LiH³⁺ in a hard spheroid

Let r₁ and r₂ be the distances from z = −0.5 and z = 0.5 on the axis. An electron is kept to r₁ + r₂ < 3, with ψ = 0 on the boundary and H = −½∇² − 1/r₁ − 3/r₂, in atomic units. Enclose E, the lowest level with L_z = 0, in the 3D continuum.

Bounds are rounded outwards (lower ones down, upper ones up), as are the least and greatest ratios before they are added. Gaps come from the printed numbers.

Removing the wall and merging the charges gives E ≥ −8.

With ξ, η = (r₁ ± r₂) and ψ = f(ξ)g(η), 2r₁r₂(H − ε)ψ/ψ = α(ξ) + β(η), where
  αf = (1 − ξ²)f″ − 2ξf′ − (½εξ² + 4ξ)f,
  βg = (η² − 1)g″ + 2ηg′ + (½εη² − 2η)g.
For positive f and g that vanish at the wall, min α + min β ≥ 0 proves E ≥ ε, and max α + max β ≤ 0 proves E ≤ ε, since (H − ε)ψ/ψ then has one sign (Barta). Put ξ = 1 + 2t in f and η = 1 − 2t in g, with derivatives in t from now on. When a quotient's numerator and denominator are expanded in t^j(1 − t)^(n − j), it is a weighted mean of the ratios of their coefficients.

At ε = −7:
  αf = −(t + t²)f″ − (1 + 2t)f′ − (0.5 − 6t − 14t²)f, and a finite α needs f″(1) = −(3/2)f′(1),
  f = (1 − t)(54 − 134t + 167t² − 118t³ + 47t⁴ − 8t⁵) = 54 − 188t + 301t² − 285t³ + 165t⁴ − 55t⁵ + 8t⁶,
  α = (161 − 249t − 12.5t² + 84t³ + 580.5t⁴ − 1030t⁵ + 610t⁶ − 112t⁷)/(54 − 134t + 167t² − 118t³ + 47t⁴ − 8t⁵),
  with ratios 161/54 ≈ 2.981, 878/244 ≈ 3.598, 1874.5/497 ≈ 3.772, 1921.5/597 ≈ 3.219, 1446.5/455 ≈ 3.179, 736.5/219 ≈ 3.363, 198/62 ≈ 3.194, 32/8 ≈ 4.000.
  βg = −(t − t²)g″ − (1 − 2t)g′ − (5.5 − 18t + 14t²)g,
  g = 7 − 18t + 21t² − 12t³ + 3t⁴,
  β = (−20.5 + 105t − 303.5t² + 504t³ − 466.5t⁴ + 222t⁵ − 42t⁶)/(7 − 18t + 21t² − 12t³ + 3t⁴),
  with ratios −20.5/7 ≈ −2.929, −18/24 ≈ −0.750, −86/36 ≈ −2.389, −70/32 ≈ −2.188, −33/18 ≈ −1.833, −11/6 ≈ −1.833, −1.5/1 ≈ −1.500.
Since 2.98 − 2.93 > 0, E ≥ −7.

At ε = −4:
  αf = −(t + t²)f″ − (1 + 2t)f′ − (2 − 8t²)f,
  f = (1 − t)(29 − 46t + 39t² − 18t³ + 4t⁴) = 29 − 75t + 85t² − 57t³ + 22t⁴ − 4t⁵,
  α = (17 − 23t + 42t² − 112t³ + 184t⁴ − 144t⁵ + 32t⁶)/(29 − 46t + 39t² − 18t³ + 4t⁴),
  with ratios 17/29 ≈ 0.586, 79/128 ≈ 0.617, 182/244 ≈ 0.746, 166/258 ≈ 0.643, 125/159 ≈ 0.786, 43/54 ≈ 0.796, −4/8 ≈ −0.500.
  βg = −(t − t²)g″ − (1 − 2t)g′ − (4 − 12t + 8t²)g,
  g = 6 − 12t + 11t² − 5t³ + t⁴,
  β = (−12 + 52t − 125t² + 172t³ − 132t⁴ + 52t⁵ − 8t⁶)/(6 − 12t + 11t² − 5t³ + t⁴),
  with ratios −12/6 ≈ −2.000, −20/24 ≈ −0.833, −45/41 ≈ −1.098, −48/39 ≈ −1.231, −26/22 ≈ −1.182, −8/7 ≈ −1.143, −1/1 ≈ −1.000.
Since 0.80 − 0.83 < 0, E ≤ −4.

Polynomials fitted to flatten α and β do better, and are checked exactly. Numerical solutions guide the fits and each ε. The ranges are taken at ε ≈ E, and gaps are relative to the free level's binding 9/2 for charge 3. Degrees 2 and 3 gave no enclosure.
degree | range of α | range of β | lower | upper | relative gap | seconds
4 | 1.2 | 0.19 | −7.9 | −4.0 | 0.87 | 0.2
6 | 0.037 | 0.0049 | −5.398 | −5.319 | 0.018 | 0.2
8 | 2.8e-4 | 6.9e-5 | −5.34930 | −5.34870 | 1.3e-4 | 0.2
11 | 6.2e-6 | 4.5e-8 | −5.349041 | −5.349030 | 2.4e-6 | 0.2
15 | 5.9e-9 | 7.3e-13 | −5.3490359546 | −5.3490359446 | 2.2e-9 | 0.2
α and β approach the separation constants 1.829 and −1.829 (uncertified).

Scaling the wall and both foci together:
focus's z | lower | upper
0.35 | −5.0901 | −5.0900
0.45 | −5.3454 | −5.3453
0.5 | −5.3491 | −5.3490
0.7 | −5.2010 | −5.2009